An electron in a hard sphere with a field gradient

In atomic units and without spin, H = ½p² + 10(2z² − x² − y²) in the continuum ball r < 1, with ψ = 0 at its wall. Enclose E, the lowest level with L_z = 0 and even parity in z. Levels are counted within that sector.

Bounds are rounded outwards (lower ones and floors down, upper ones up). Gaps come from the printed numbers.

Split off U = 10(2z² − x² − y²), which is at least −10 in the ball. The rest separates, and local energies bound its first levels:
level | orbital | at least | with U = −10
1 | 1s | 4.93 | −5.07
2 | 3d | 16.60 | 6.60
3 | 2s | 19.73 | 9.73
4 | 5g | 33.47 | 23.47

Try f = (1 − r)Y(0, 0), where Y(ℓ, m) are normalized spherical harmonics with Condon–Shortley signs.
  (2z² − x² − y²)Y(0, 0) = r²[(2√5/5)Y(2, 0)], and ⟨r²⟩ = 2/7.
With ⟨½p²⟩ = 5, E ≤ 5, and the variance is 14.52. Temple's bound E ≥ ⟨H⟩ − variance/(ρ − ⟨H⟩) needs a floor ρ under level 2 but above ⟨H⟩, and 6.60 is one.

To raise it, replace U by sU − 10(1 − s), so that every level rises with s. A floor ρ for one level then stays valid at larger s. There, each negative root of (H − ρ)v = μ(H − ρ)²v in a basis gives a floor ρ + 1/μ for one of the levels below (Lehmann). With 56 polynomials, and each s chosen beforehand from their Ritz values:
s | floor used | new floors, from level 1 | seconds, given the matrices
1 | 23.47 for level 4 | 4.28, 16.61, 21.78 | 0.003
With ρ = 16.61 as the floor for level 2, the single function f gives about 5.000 − 14.52/11.61, so E ≥ 3.7. Three orthogonal functions, each normalized, do better:
function | row of H | row of H² | coefficient
(1 − r)Y(0, 0) | 5.000, 3.086, 0 | 39.524, 83.043, 30.051 | 30
r²(1 − r)Y(2, 0) | 3.086, 20.909, 7.566 | 83.043, 623.950, 949.525 | −5
r²(1 − r)(r − 7/10)Y(2, 0) | 0, 7.566, 50.769 | 30.051, 949.525, 4353.475 | 1
That mixture has ⟨H⟩ ≈ 4072.034/926 ≈ 4.397, ⟨H²⟩ ≈ 22918.735/926 ≈ 24.750 and variance 5.42, so 3.95 ≤ E ≤ 4.40.

Lehmann's lower bound is Temple's for the best mixture. Here it and Ritz's upper bound use polynomials in r, x, y and z that vanish at the wall, and Δ ≈ 12.3 is the distance to level 2.
degree | functions | Lehmann from 6.60 | Lehmann from 16.61 | Ritz | gap/Δ | seconds, given the matrices
1 | 1 | −4.1 | 3.7 | 5.1 | 0.11 | 0.004
2 | 2 | −4.0 | 3.7 | 5.1 | 0.11 | 0.005
3 | 4 | 2.6 | 4.22 | 4.36 | 0.011 | 0.005
4 | 6 | 3.97 | 4.284 | 4.311 | 0.0022 | 0.005
5 | 9 | 4.16 | 4.2864 | 4.2918 | 4.4e-4 | 0.004
7 | 16 | 4.2851 | 4.28827 | 4.28841 | 1.1e-5 | 0.004
9 | 25 | 4.288320 | 4.2883460 | 4.2883513 | 4.3e-7 | 0.004

The best function has ⟨2z² − x² − y²⟩ ≈ −0.121 (f has 0), and its largest weights are 0.95525 on Y(0, 0), 0.04414 on Y(2, 0), 6.0e-4 on Y(4, 0) and 3.8e-6 on Y(6, 0) (uncertified).

Scaling the applied field:
factor | steps in s | level 2's floor before | after | lower | upper
0.1 | 1 | 15.60 | 16.83 | 4.9272 | 4.9273
0.3 | 1 | 13.60 | 16.44 | 4.8696 | 4.8697
0.7 | 1 | 9.60 | 16.98 | 4.6039 | 4.6040
1 | 1 | 6.60 | 16.61 | 4.2883 | 4.2884
1.3 | 2 | 3.60 | 16.16 | 3.8824 | 3.8825